How low can the lattice energy of rigid-ion MoS₃ be, over all crystal structures?

Ions are modelled as classical hard spheres with central point charges: Mo⁶⁺ of radius 0.45 Å and S²⁻ of radius 1.85 Å. Two ions that don't overlap have the energy Z_i Z_j/r, with r in Å, so the unit is e²/(4πε₀ Å), about 14.4 eV. The radii only define a model, which needn't reproduce a real compound. Bound E₀, the infimum of the Ewald energy per formula unit over all periodic arrangements with the composition MoS₃, at any density and with any cell.

Bounds are rounded outwards (lower ones down, upper ones up). Gaps and the bounds on M come from the printed energy bounds.

Onsager spreads each charge over its ion's surface. By Newton's theorem no pair energy changes, and the total with the self-energies Z²/(2R) is a nonnegative field energy. So E₀ ≥ −(36/0.45 + 12/1.85)/2 ≈ −(80 + 6.4865)/2 ≥ −43.3. Shells of like sign may overlap, since that only lowers their repulsion. So the cations' shells can grow by δ if the anions' shrink by δ. The best δ solves 36/(0.45 + δ)² = 12/(1.85 − δ)², and δ = 1.01 gives E₀ ≥ −(36/1.46 + 12/0.84)/2 ≈ −(24.6575 + 14.2857)/2 ≥ −19.48.

The contact distances are Mo–Mo 0.9, Mo–S 2.3, S–S 3.7, and the radius ratio is 0.24. Each structure type (or its antitype) below has its free parameters tuned within a range and is shrunk until ions touch. Only the nearest shells are listed.
type | S around Mo | touching, to 0.5% | volume (Å³) | E, at most
ReO₃ | 6 at 2.62, 24 at 5.85 | S–S | 143 | −13.68
Y(OH)₃ (c/a = 0.75) | 3 at 2.70, 6 at 3.50 | S–S | 128 | −12.05
Na₃As (c/a = 1.6) | 2 at 3.02, 3 at 3.51 | S–S | 156 | −11.07
Li₃N (c/a = 0.9) | 2 at 2.88, 6 at 3.70 | S–S | 205 | −11.04
BiF₃ | 8 at 3.70, 6 at 4.27 | S–S | 156 | −10.35
AuCu₃ | 12 at 3.70, 24 at 6.41 | S–S | 143 | −10.34
The first is Pm-3m with a = 5.233, Mo at (0, 0, 0), S at (1/2, 0, 0).
The ReO₃ type lies 5.8 above the better smearing bound. No shells overlap in it, so all of that is field energy.

More generally, replace each pair energy by a smooth h_ij(r) that is no larger beyond contact. If the matrix of Fourier transforms ĥ_ij(k) is positive semidefinite, the sum of h over all pairs and self-pairs is a sum of squares over k, so E₀ ≥ −[h_MoMo(0) + 3h_SS(0)]/2. A semidefinite program takes h_ij as a Gaussian-smoothed pair energy plus a polynomial in r² times a Gaussian, and interval arithmetic verifies it. Its dual is the relaxed optimum, a set of neighbour shells (uncertified, and counted only above 0.02 neighbours) that no crystal need have. Gaps are relative to the best lattice energy found.
method | S touching Mo | h_MoMo(0), h_SS(0) | lower bound | gap | seconds (per Gaussian width)
ionic radii | – | 80.000, 2.162 | −43.3 | 217% | –
shifted radii | – | 24.658, 4.762 | −19.48 | 42% | –
degree 3 | 5.44 | 17.243, 4.486 | −15.36 | 12% | 0.5
degree 7 | 5.18 | 17.025, 4.387 | −15.10 | 10% | 1.0
degree 15 | 5.12 | 16.964, 4.382 | −15.06 | 10% | 2.1
degree 23 | 5.11 | 16.963, 4.382 | −15.06 | 10% | 4.1
So −15.06 ≤ E₀ ≤ −13.68.

nearest shells | relaxed optimum | ReO₃ type
Mo around Mo | 4.61 at 4.91, 11.3 at 6.18 | 6 at 5.23, 12 at 7.40
S around Mo | 5.11 at 2.30, 26.1 at 5.28 | 6 at 2.62, 24 at 5.85
S around S | 11.6 at 3.70, 18 at 5.85 | 8 at 3.70, 6 at 5.23
Without the hard cores between like charges, the bound falls to −17.52, and the optimum has S–S pairs at 2.25.

Write E = −12M/2.3, so that M is an effective Madelung constant at the contact distance. The ReO₃ type has M ≥ 2.62, and no arrangement of these ions has M > 2.89. Its unlike ions are held 2.6163 apart, and referred to that distance its unrounded energy gives the usual Madelung constant 2.9847.